Self-gravitating matter in 3D: 15 fermions (8 up, 7 down)

In the 3D continuum, with ħ = G = m = 1, 15 fermions (8 up, 7 down) have H = Σ pᵢ²/2 − Σ 1/rᵢⱼ, with 105 pairs. Bound the lowest energy E at zero total momentum.

Final and intermediate bounds are rounded outwards (lower ones down, upper ones up). Gaps come from the printed bounds.

1. Pairs. Since Σ pᵢ² = Σ (pᵢ − pⱼ)²/15, H is 2/15 of a sum over pairs of −∇² − 15/(2r), whose lowest even and odd levels are −225/16 and −225/64. Ignoring the Pauli principle, E ≥ −14·(225/16) = −1575/8 ≥ −196.9.
The swaps of internal states sum to at least the total content (column − row) of the Young diagram with rows 8, 7, which is 28 + 14 = 42. So on average at least 147/2 pairs are odd in space, and E ≥ −(2/15)((63/2)(225/16) + (147/2)(225/64)) = −5985/64 ≥ −93.6.

2. Each particle as a nucleus. Following Lévy-Leblond, H = Σᵢ Σⱼ (pⱼ²/28 − 1/(2rᵢⱼ)) over j ≠ i. For each i the other 14 are independent fermions with levels −7/(4n²), where n = 1, 2, 3, … has 1, 4, 9, … orbitals.
For 15 choices of i they fill the shells as 2, 8, 4, and Σ 1/n² = 2 + 8/4 + 4/9 = 40/9.
So E ≥ −(7/4)·(15·(40/9)) = −350/3 ≥ −116.7.

3. A determinant. Fill the unit oscillator's orbitals, labelled by Cartesian quanta: (0,0,0) (1,0,0) (0,1,0) (0,0,1) (2,0,0) (1,1,0) (1,0,1) (0,2,0) for spin up; (0,0,0) (1,0,0) (0,1,0) (0,0,1) (2,0,0) (1,1,0) (0,2,0) for spin down. The pair distribution follows from the form factors ⟨a|e^(ik·r)|b⟩, quoted without e^(−x/2), where x = k²/2. Each mode contributes the Laguerre polynomial Lₙ(y) on the diagonal, and the squared modulus (m!/n!)y^(n−m)[Lₘ^(n−m)(y)]² between m < n quanta, with y half the square of that component of k.
Averaged over directions, the square of the diagonal form factors' sum is 225 − 200x + 65.2x² − 136x³/15 + 7x⁴/15.
Exchange removes the sum of all squared moduli, 8 + 49x²/15 − 18x³/35 + 43x⁴/315 (spin up) and 7 + 2.6x² − 8x³/21 + 32x⁴/315 (spin down).
Halving the rest, Σ⟨e^(ik·rᵢⱼ)⟩ = (105 − 100x + 89x²/3 − 143x³/35 + 4x⁴/35)e^(−x). By Fourier transformation, xʲe^(−x) adds to ⟨rˢ⟩ the Gaussian's value times (−s/2)(1 − s/2)…(j − 1 − s/2).
In Σ⟨1/rᵢⱼ⟩ the powers of x count as 1, 1/2, 3/4, 15/8, … times √(2/π), which gives (105 − 50 + 89/4 − 429/56 + 3/4)·√(2/π) ≥ 56.122.
No particle can lose a quantum, so the centre of mass is in its ground state, and the relative motion has the oscillator energy 20 + 21 = 41, half of it kinetic.
The best dilation gives E ≤ −56.122²/82 ≤ −38.4. Jensen's inequality with Σ⟨rᵢⱼ²⟩ = 615 would have given only −105³/(615·82) ≤ −22.9.

Result: −93.6 ≤ E ≤ −38.4. Relative to the trial state's total binding, 38.4, the gaps are 413% (pairs), 144% (even and odd pairs) and 204% (Lévy-Leblond). As bosons in one Gaussian, the 15 would reach −(105·√(2/π))²/42 ≤ −167.1, so the Pauli principle costs at least 73.5.

Second case. With ħ = G = m = 1, 15 fermions with 4, 4, 4 and 3 in four internal states have H = Σ pᵢ²/2 − Σ 1/rᵢⱼ, with 105 pairs.

1. Pairs. Since Σ pᵢ² = Σ (pᵢ − pⱼ)²/15, H is 2/15 of a sum over pairs of −∇² − 15/(2r), whose lowest even and odd levels are −225/16 and −225/64. Ignoring the Pauli principle, E ≥ −14·(225/16) = −1575/8 ≥ −196.9.
The swaps of internal states sum to at least the total content (column − row) of the Young diagram with rows 4, 4, 4, 3, which is 6 + 2 − 2 − 6 = 0. So on average at least 105/2 pairs are odd in space, and E ≥ −(2/15)((105/2)(225/16) + (105/2)(225/64)) = −7875/64 ≥ −123.1.

2. Each particle as a nucleus. Following Lévy-Leblond, H = Σᵢ Σⱼ (pⱼ²/28 − 1/(2rᵢⱼ)) over j ≠ i. For each i the other 14 are independent fermions with levels −7/(4n²), where n = 1, 2, 3, … has 1, 4, 9, … orbitals.
For 15 choices of i they fill the shells as 4, 10, and Σ 1/n² = 4 + 10/4 = 13/2.
So E ≥ −(7/4)·(15·(13/2)) = −1365/8 ≥ −170.7.

3. A determinant. Fill the unit oscillator's orbitals, labelled by Cartesian quanta: (0,0,0) (1,0,0) (0,1,0) (0,0,1) for three internal states; (0,0,0) (1,0,0) (0,1,0) for one internal state. The squared form factors between different orbitals average to x/3 for (0,0,0)(1,0,0), (0,0,0)(0,1,0), (0,0,0)(0,0,1); x²/15 for (1,0,0)(0,1,0), (1,0,0)(0,0,1), (0,1,0)(0,0,1).
Averaged over directions, the square of the diagonal form factors' sum is 225 − 110x + 203x²/15.
Exchange removes the sum of all squared moduli, 4 + x² (each of three internal states) and 3 + 8x²/15 (one internal state).
Halving the rest, Σ⟨e^(ik·rᵢⱼ)⟩ = (105 − 55x + 5x²)e^(−x).
In Σ⟨1/rᵢⱼ⟩ the powers of x count as 1, 1/2, 3/4 times √(2/π), which gives (105 − 55/2 + 15/4)·√(2/π) ≥ 64.828.
No particle can lose a quantum, so the centre of mass is in its ground state, and the relative motion has the oscillator energy 11 + 21 = 32, half of it kinetic.
The best dilation gives E ≤ −64.828²/64 ≤ −65.6. Jensen's inequality with Σ⟨rᵢⱼ²⟩ = 480 would have given only −105³/(480·64) ≤ −37.6.

Result: −123.1 ≤ E ≤ −65.6. Relative to the trial state's total binding, 65.6, the gaps are 200% (pairs), 87.7% (even and odd pairs) and 160% (Lévy-Leblond). As bosons in one Gaussian, the 15 would reach −(105·√(2/π))²/42 ≤ −167.1, so the Pauli principle costs at least 44.

Third case. With ħ = G = m = 1, 15 fermions with 3, 3, 3, 2, 2 and 2 in six internal states have H = Σ pᵢ²/2 − Σ 1/rᵢⱼ, with 105 pairs.

1. Pairs. Since Σ pᵢ² = Σ (pᵢ − pⱼ)²/15, H is 2/15 of a sum over pairs of −∇² − 15/(2r), whose lowest even and odd levels are −225/16 and −225/64. Ignoring the Pauli principle, E ≥ −14·(225/16) = −1575/8 ≥ −196.9.
The swaps of internal states sum to at least the total content (column − row) of the Young diagram with rows 3, 3, 3, 2, 2, 2, which is 3 + 0 − 3 − 5 − 7 − 9 = −21. So on average at least 42 pairs are odd in space, and E ≥ −(2/15)(63·(225/16) + 42·(225/64)) = −2205/16 ≥ −137.9.

2. Each particle as a nucleus. Following Lévy-Leblond, H = Σᵢ Σⱼ (pⱼ²/28 − 1/(2rᵢⱼ)) over j ≠ i. For each i the other 14 are independent fermions with levels −7/(4n²), where n = 1, 2, 3, … has 1, 4, 9, … orbitals.
For 15 choices of i they fill the shells as 6, 8, and Σ 1/n² = 6 + 8/4 = 8.
So E ≥ −(7/4)·(15·8) = −210.

3. A determinant. Fill the unit oscillator's orbitals, labelled by Cartesian quanta: (0,0,0) (1,0,0) (0,1,0) for three internal states; (0,0,0) (1,0,0) for three internal states. The squared form factors between different orbitals average to x/3 for (0,0,0)(1,0,0), (0,0,0)(0,1,0); x²/15 for (1,0,0)(0,1,0).
Averaged over directions, the square of the diagonal form factors' sum is 225 − 90x + 11.4x².
Exchange removes the sum of all squared moduli, 3 + 8x²/15 (each of three internal states) and 2 + x²/5 (each of three internal states).
Halving the rest, Σ⟨e^(ik·rᵢⱼ)⟩ = (105 − 45x + 4.6x²)e^(−x).
In Σ⟨1/rᵢⱼ⟩ the powers of x count as 1, 1/2, 3/4 times √(2/π), which gives (105 − 45/2 + 3.45)·√(2/π) ≥ 68.578.
No particle can lose a quantum, so the centre of mass is in its ground state, and the relative motion has the oscillator energy 9 + 21 = 30, half of it kinetic.
The best dilation gives E ≤ −68.578²/60 ≤ −78.3. Jensen's inequality with Σ⟨rᵢⱼ²⟩ = 450 would have given only −105³/(450·60) ≤ −42.8.

Result: −137.9 ≤ E ≤ −78.3. Relative to the trial state's total binding, 78.3, the gaps are 151% (pairs), 76.1% (even and odd pairs) and 168% (Lévy-Leblond). As bosons in one Gaussian, the 15 would reach −(105·√(2/π))²/42 ≤ −167.1, so the Pauli principle costs at least 29.2.